A triangle in the magnetic field B = 1.5

The vertices are (0, 0), (8, 0) and (4, 3). Bound the lowest eigenvalue λ₁ of the continuum (−i∇ − A)², with curl A = B and hard walls.

Bounds, including that on |A|, are rounded outwards (lower ones down, upper ones up). Percentages come from the printed bounds.

The flux is 1.5×12/2π = 2.86 quanta. Take A = B(−0.8y + 1.1, 0.2x − 0.8).

corner | A/B | squared
(0, 0) | (1.1, −0.8) | 1.85
(8, 0) | (1.1, 0.8) | 1.85
(4, 3) | (−1.3, 0) | 1.69

So |A| ≤ 1.37B, and by the triangle inequality no √λₙ moves faster than 1.37 per unit of B. If the bound so carried for level n exceeds Ritz value n − 1, Lehmann–Goerisch restores tight lower bounds below n. Each step thus spends at least one level. At B = 0, where Lehmann–Goerisch starts the chain from Liu's bound on a higher level, 2.2800 ≤ λ₁ ≤ 2.2801. Each row carries one bound to the next field, checks it against the Ritz value below it, and encloses λ₁ there.

at the old B | new B | carried bound | Ritz | λ₁
λ₁₉ ≥ 27.52 | 0.18 | (√27.52 − 0.2466)² ≥ 24.99 | λ₁₈ ≤ 24.65 | 2.284 to 2.285
λ₁₇ ≥ 24.13 | 0.25 | (√24.13 − 0.0959)² ≥ 23.19 | λ₁₆ ≤ 22.97 | 2.288 to 2.289
λ₁₆ ≥ 22.83 | 0.33 | (√22.83 − 0.1096)² ≥ 21.79 | λ₁₅ ≤ 21.58 | 2.295 to 2.296
λ₁₅ ≥ 21.50 | 0.4 | (√21.50 − 0.0959)² ≥ 20.61 | λ₁₄ ≤ 20.48 | 2.302 to 2.303
λ₁₄ ≥ 20.32 | 0.42 | (√20.32 − 0.0274)² ≥ 20.07 | λ₁₃ ≤ 19.87 | 2.304 to 2.305
λ₁₃ ≥ 19.77 | 0.6 | (√19.77 − 0.2466)² ≥ 17.63 | λ₁₂ ≤ 17.51 | 2.329 to 2.330
λ₁₂ ≥ 17.45 | 0.69 | (√17.45 − 0.1233)² ≥ 16.43 | λ₁₁ ≤ 16.31 | 2.345 to 2.346
λ₁₀ ≥ 15.96 | 0.88 | (√15.96 − 0.2603)² ≥ 13.94 | λ₉ ≤ 13.81 | 2.386 to 2.387
λ₉ ≥ 13.78 | 0.98 | (√13.78 − 0.137)² ≥ 12.78 | λ₈ ≤ 12.68 | 2.411 to 2.412
λ₈ ≥ 12.65 | 1.07 | (√12.65 − 0.1233)² ≥ 11.78 | λ₇ ≤ 11.73 | 2.436 to 2.437
λ₇ ≥ 11.71 | 1.26 | (√11.71 − 0.2603)² ≥ 9.996 | λ₆ ≤ 9.936 | 2.496 to 2.497
λ₆ ≥ 9.925 | 1.42 | (√9.925 − 0.2192)² ≥ 8.591 | λ₅ ≤ 8.550 | 2.553 to 2.554
λ₅ ≥ 8.545 | 1.5 | (√8.545 − 0.1096)² ≥ 7.916 | λ₄ ≤ 7.488 | 2.58467 to 2.58468

After 13 steps with 666 quintic functions (2.8 s), 2.58467 ≤ λ₁ ≤ 2.58468, a width of 0.0033% of the magnetic shift, which is about 2.58468 − 2.2800 = 0.30468. Also 4.114 ≤ λ₂ ≤ 4.115 and 5.712 ≤ λ₃ ≤ 5.713. The Landau bound λ₁ ≥ B reaches 58% of λ₁, and the diamagnetic bound, which is the field-free 2.2800, reaches 88%. Uncertified, the field-free state has the position covariance C ≈ [0.501, 0; 0, 0.213], so its shift B² det C/tr C ≈ 0.336 in the best linear gauge is 1.10 times the true one.